Exactly solvable pieces for the SU(5) Heisenberg model on the pendant-spin trellis lattice, J = (1/2, 1, 1, 1)

SU(5) spins, each with five colours, sit on the infinite trellis lattice with one extra site hanging from every site. Its 2D cell has four sites (A1, A2, B1, B2), and A1(1,0) is A1 shifted by (1,0) cells. Each cell's seven bonds form four symmetry classes:
class 1, J₁ = 1/2: A1–A1(1,0), A2–A2(1,0) (making chains)
class 2, J₂ = 1: A1–A2, A1–A2(1,0) (making chains)
class 3, J₃ = 1: A1–A2(0,1) (making dimers)
class 4, J₄ = 1: A1–B2, A2–B1 (to the pendant sites, making dimers)
H = Σ J Pᵢⱼ counts each bond once, and Pᵢⱼ swaps two sites' colours. Bound the ground-state energy per site, e.

Decimal bounds are rounded outwards (lower ones down, upper ones up). Gaps and percentages come from the printed numbers.

Let pₖ be the mean of ⟨P⟩ over class k. The classes have 1/2, 1/2, 1/4 and 1/2 bonds per site, so e = (1/4)p₁ + (1/2)p₂ + (1/4)p₃ + (1/2)p₄. An operator inequality on a small piece, averaged over its symmetry copies, constrains p₁, p₂, p₃ and p₄ in any state. Minimizing e under such constraints gives a lower bound. A piece's sites are numbered as listed. The sum C of all swaps within a set equals Σ (column − row) over the boxes of its Young diagram, which has at most five rows, and subsets' diagrams combine by the Littlewood–Richardson rule. Diagrams are given by row lengths, in the order of the C terms.

Single bonds allow −1 ≤ p₁, p₂, p₃, p₄ ≤ 1, so e ≥ −3/2, with the optimum p = (−1, −1, −1, −1).

Stars.
(a) On the six-arm star {A1, A2, B2, A1(1,0), A1(−1,0), A2(1,0), A2(0,1)}, P₁₂+P₁₃+P₁₄+P₁₅+P₁₆+P₁₇ = C(1…7) − C(2…7) has minimum −4, at [2,2,1³] [2,2,1,1] (C = −9, −5) and [3,1⁴] [3,1³] (C = −7, −3), and next −3, for example at [2³,1] [2³] (C = −6, −3). Its bonds 1–4, 1–5 (class 1), 1–2, 1–6 (class 2), 1–7 (class 3) and 1–3 (class 4) give 2p₁ + 2p₂ + p₃ + p₄ ≥ −4, which the last optimum's −6 violates.
By p₂ ≥ −1, p₃ ≥ −1, p₄ ≥ −1 and (a), e = (1/4)p₂ + (1/8)p₃ + (3/8)p₄ + (1/8)(2p₁ + 2p₂ + p₃ + p₄) ≥ −1/4 − 1/8 − 3/8 − 1/2 = −5/4, now at p = (0, −1, −1, −1).

Simplices gain nothing, as p = (0, −1, −1, −1) still satisfies the one inequality kept for these pieces: p₁ + 2p₂ ≥ −3, from equal weights on the triangle {A1, A2, A2(1,0)}.

Complete multipartite pieces gain nothing, as p = (0, −1, −1, −1) still satisfies both inequalities kept for these pieces: 2p₁ + 2p₂ ≥ −4, from equal weights on the square {A1, A2, A1(−1,0), A2(1,0)} (opposite corners first); and 2p₁ + 2p₃ ≥ −4, from equal weights on the square {A1, A2(1,1), A1(1,0), A2(0,1)} (opposite corners first).

Pieces with weighted inner bonds.
(b) On the triangle {A1, A2, A2(1,0)}, 2(P₁₂+P₁₃) − P₂₃ = 2C(1…3) − 3C(2,3) has minimum −3, at [1³] [1,1] (C = −3, −1) and [2,1] [2] (C = 0, 1), and next 3, for example at [2,1] [1,1] (C = 0, −1). Its bonds 2–3 (class 1) and 1–2, 1–3 (class 2), counted with their weights, give −p₁ + 4p₂ ≥ −3, which the last optimum's −4 violates.
By p₃ ≥ −1, p₄ ≥ −1, (a) and (b), e = (1/10)p₃ + (7/20)p₄ + (3/20)(2p₁ + 2p₂ + p₃ + p₄) + (1/20)(−p₁ + 4p₂) ≥ −1/10 − 7/20 − 3/5 − 3/20 = −6/5, now at p = (−1/5, −4/5, −1, −1).

Trial states give upper bounds.
A group of n sites, antisymmetrized in n colours, has P = −1 inside. Between groups of n and m sites with s colours in common, ⟨P⟩ = s/(nm).
Colour {A1, B2} with 1,2, {A2, B1} with 3,4, {A1(0,1), B2(0,1)} with 2,3, {A2(0,1), B1(0,1)} with 4,5, {A1(0,2), B2(0,2)} with 2,5 and {A2(0,2), B1(0,2)} with 1,4, and repeat by (3,0) and (1,−1). Then p₁ = 1/4, p₂ = 0, p₃ = 0 and p₄ = −1, so e ≤ −7/16 = −0.4375.
Colour {A1, B2, A2(0,1), B1(0,1)} with 1,2,3,4, {A2, B1, A1(0,−1), B2(0,−1)} with 1,2,4,5 and {A1(0,1), B2(0,1), A2(0,2), B1(0,2)} with 1,2,3,5, and repeat by (2,−1) and (1,1). Then p₁ = 3/16, p₂ = 3/16, p₃ = −1 and p₄ = −1, so e ≤ −39/64 < −0.6093.
Random colours have e = 3/10, and the second state gains 291/320 on that.

Each row keeps the pieces above it, except in the last column. Gaps run from the exact fractions above to the −39/64 of the second state, relative to that gain.
pieces added | inequalities kept for these pieces (the strongest for each left side) | e ≥ | gap | e ≥ from these and single bonds
single bonds | 8 | −1.5000 | 98% | −1.5000
stars | 28 | −1.2500 | 70% | −1.2500
simplices | 1 | −1.2500 | 70% | −1.5000
complete multipartite pieces | 2 | −1.2500 | 70% | −1.5000
pieces with weighted inner bonds | 56 | −1.2000 | 65% | −1.5000
Of the inequalities kept in all rows together, 82 aren't printed above, as no bound in the table needs them.

So −1.2000 ≤ e ≤ −0.6093. The second state leaves slack 0 in p₃ ≥ −1, 0 in p₄ ≥ −1, 11/4 in (a) and 57/16 in (b). Multiplied by 1/10, 7/20, 3/20 and 1/20, that is 0%, 0%, 70% and 30% of the gap of 189/320. With e ≤ −39/64, single bonds and the lettered inequalities force p₂ ≤ 0.782; p₄ ≤ 0.688.

Varying J₄ alone also uses:
  2p₁ + 2p₂ + p₃ ≥ −4, from equal weights on the five-arm star {A1, A2, A1(1,0), A1(−1,0), A2(1,0), A2(0,1)}
The bound is then a broken line:
J₄ | optimal p | e ≥
0 to 3/10 | (−3/5, −9/10, −1, 0) | −17/20
3/10 to 2 | (−1/5, −4/5, −1, −1) | −7/10 − (1/2)J₄